Ising square-lattice fragment of six spins with a mode that reaches one spin

With Pauli matrices X, Y, Z, and no cut-off on the quanta, whose energy is the unit,
H = h + a†a + gV(a + a†), g = 0.8,
h = X₁ + X₂ + X₃ + X₄ + X₅ + X₆ − 0.5(Z₁Z₂ + Z₂Z₃ + Z₂Z₆ + Z₃Z₄ + Z₄Z₅ + Z₄Z₆),
V = Z₅.
Enclose the lowest energy E.

Bounds are rounded outwards (lower ones down, upper ones up). Gaps come from the printed numbers.

h has the lowest level −6.405. With |A|² = A†A, dropping |a + gV|² leaves h − 0.64V² ≥ −7.045, where
V² = 1.
The bound ignores the commutators
C = [h, V] = −2iY₅,
D = [V, C] = −4X₅,
C†C = 4.

Eigenstates have ⟨[H, Va]⟩ = ⟨(C − V)a − gV²⟩ = 0. Adding cg times this and its adjoint turns the square into |a + g(1 − c)V − gcC|², and leaves h − g²[(1 + c²)V² − c(1 − c)D + c²C†C]. Its lowest level, a lower bound on E for any c, is at least −6.856 at c = 0.1, −6.805 at 0.15, −6.783 at 0.2, −6.789 at 0.25 and −6.823 at 0.3 (near the best of eleven values tried, 20 ms in all). For c = 0.2 the operator is
h − 0.6656V² + 0.1024D − 0.0256C†C = −0.768 + X₁ + X₂ + X₃ + X₄ + X₆ + 0.5904X₅ − 0.5(Z₁Z₂ + Z₂Z₃ + Z₂Z₆ + Z₃Z₄ + Z₄Z₅ + Z₄Z₆).

The adiabatic bound works with the coordinate q = (a + a†)/2 instead. The zero-point energy of an oscillator of frequency κ gives a†a ≥ (1 − κ²)q² − (1 − κ)/2, and what is left can be minimized at each q. The lowest level of h + 1.6qV is concave in q, so it lies above its chords, and its slope is at most 1.6 in size. At q = 0, ±0.2, …, ±1 it is at least −6.405, −6.462, −6.615, −6.828, −7.078, −7.348. With κ = 0.4 the worst piece is −6.078 − 1.25q + 0.84q² − 0.3, at q ≈ 0.744, so E ≥ −6.844. A finer and wider grid gives −6.840 at κ = 0.4, and a coherent state at q = 0.6 gives E ≤ −6.467.

Ritz gives −6.615 with 1 quantum, −6.660 with 2 and −6.67357 with 4. From below, E ≥ x if every 64×64 pivot Fₙ = h + n − x − (n + 1)g²VFₙ₊₁⁻¹V is positive, where a completed square shows Fₙ ≥ n/2 for large n. With that and Ritz at 16 quanta, E is in [−6.6738615, −6.6738614] (0.1 s). Relative to the shift from h's level (≈ 0.269) the gaps are 138% (square), 41% (commutator) and 62% (adiabatic).

uncertified means | h | D
lowest level at c = 0 | −6.40 | 3.85
at c = 0.2 | −6.40 | 3.76
Ritz state, with ⟨a†a⟩ ≈ 0.19 | −6.23 | 3.09

As g varies, with the lower bounds on the left:
g | square | commutator (c) | adiabatic (κ) | E | coherent state
0.2 | −6.445 | −6.429 (0.2) | −6.430 (0.95) | [−6.420, −6.419] | −6.404
0.4 | −6.565 | −6.499 (0.2) | −6.501 (0.82) | [−6.464, −6.463] | −6.404
0.6 | −6.765 | −6.616 (0.2) | −6.633 (0.6) | [−6.545, −6.544] | −6.404
0.8 | −7.045 | −6.783 (0.2) | −6.840 (0.4) | [−6.674, −6.673] | −6.467
1.2 | −7.845 | −7.281 (0.2) | −7.543 (0.2) | [−7.178, −7.177] | −7.088
1.6 | −8.965 | −8.241 (0.1) | −8.616 (0.1) | [−8.158, −8.157] | −8.140